Quantum Max Cut on a 3-regular triangle-free graph with 12 vertices and 18 edges, with weights

On 12 qubits, hᵢⱼ = (1 − SWAPᵢⱼ)/2 projects on a singlet. Bound the top eigenvalue λ of Σ w hᵢⱼ over the 18 edges:
w = 3 on 1–4, 1–11, 2–3, 2–10, 3–6, 4–5, 5–8, 6–7, 7–12, 8–9, 9–10, 11–12
w = 2 on 1–2, 3–4, 5–6, 7–8, 9–12, 10–11

Bounds are rounded outwards (lower ones down, upper ones up). Percentages come from the printed bounds, and the share of λ that the matching achieves is rounded down.

Any state's score bounds λ from below. A maximum cut, {1,4,6,8,10,12} | {2,3,5,7,9,11}, misses 1–4, 2–3, and scores 42/2 as a product state. Singlets on the matching 1–11, 2–10, 3–6, 4–5, 7–12, 8–9 leave 1/4 on the other edges, and score 18 + 30/4 = 25.5.

From above, a star of d edges has Σh ≤ (d+1)/2, so the positive parts of 2⟨h⟩ − 1 form a fractional matching. Its dual, yᵢ + yⱼ ≥ w with y = 2 on {3,4,7,8,10,11} and 1 on {1,2,5,6,9,12}, gives λ ≤ (48 + 18)/2 = 33.

Squares of Hermitian operators are nonnegative, and expand by h² = h and {hᵢⱼ, hᵢₖ} = (hᵢⱼ + hᵢₖ − hⱼₖ)/2. Images are under the 24 symmetries generated by (3 10)(4 11)(5 12)(6 9)(7 8), (1 2)(3 11)(4 10)(5 9)(6 12) and (1 3 5 7 9 11 2 4 6 8 12 10).
  (9 − 3h₁,₂ − 5(h₁,₄ + h₁,₁₁))² = 81 − 30h₁,₂ − 45(h₁,₄ + h₁,₁₁) − 7.5(h₂,₄ + h₂,₁₁) − 12.5h₄,₁₁, weight 1, 12 images
The weighted sum is ≥ 0, with constant 12×81 = 972. Dropping non-edges, each coefficient of −h should reach 30w:
  1–2, 3–4, 5–6, 7–8, 9–12, 10–11: 2×30 = 60
  12 edges like 1–4: 2×45 = 90
So λ ≤ 972/30 = 32.4.

Diagonalization certifies 29.8696 ≤ λ ≤ 29.8697. Measured from the lower end, the stars are 10% off and these squares 8.5%. At level k of a hierarchy, a semidefinite program finds the best sum of squares of degree-k polynomials in Paulis or swaps:
  Pauli level 1 (6 moments): λ ≤ 44.3827, 49% off
  swap level 1 (90 moments): λ ≤ 30.8190, 3.2% off
  Pauli level 2 (90 moments, 0.1 s): λ ≤ 30.0958, 0.76% off
  swap level 1 plus products of two edges (358 moments, 0.6 s): λ ≤ 29.8730, 0.011% off

Uncertified ⟨h⟩ at swap level 1 (in brackets, the top eigenstate), for one edge of each symmetry class: 0.61 (0.65) on 1–2, 0.65 (0.61) on 1–4.

Total spin 6 scores 0. For each lower total spin S, the top eigenvalue, and its bound from swap level 1 with ⟨hS²⟩ = S(S+1)⟨h⟩ imposed:
  S = 5, irrep [11,1], dimension 12 − 1 = 11: x/2 ≈ 7.598, where x² − 20x + 73 = 0; bound 8.053
  S = 4, irrep [10,2], dimension 66 − 12 = 54: 14.487; bound 15.690
  S = 3, irrep [9,3], dimension 220 − 66 = 154: 20.288; bound 22.001
  S = 2, irrep [8,4], dimension 495 − 220 = 275: 24.821; bound 26.613
  S = 1, irrep [7,5], dimension 792 − 495 = 297: 28.041; bound 29.536
  S = 0, irrep [6,6], dimension 924 − 792 = 132: 29.870; bound 30.804
Only S = 0 has a bound reaching λ.

By the printed squares alone, the matching achieves 25.5/32.4 ≥ 78.7% of λ.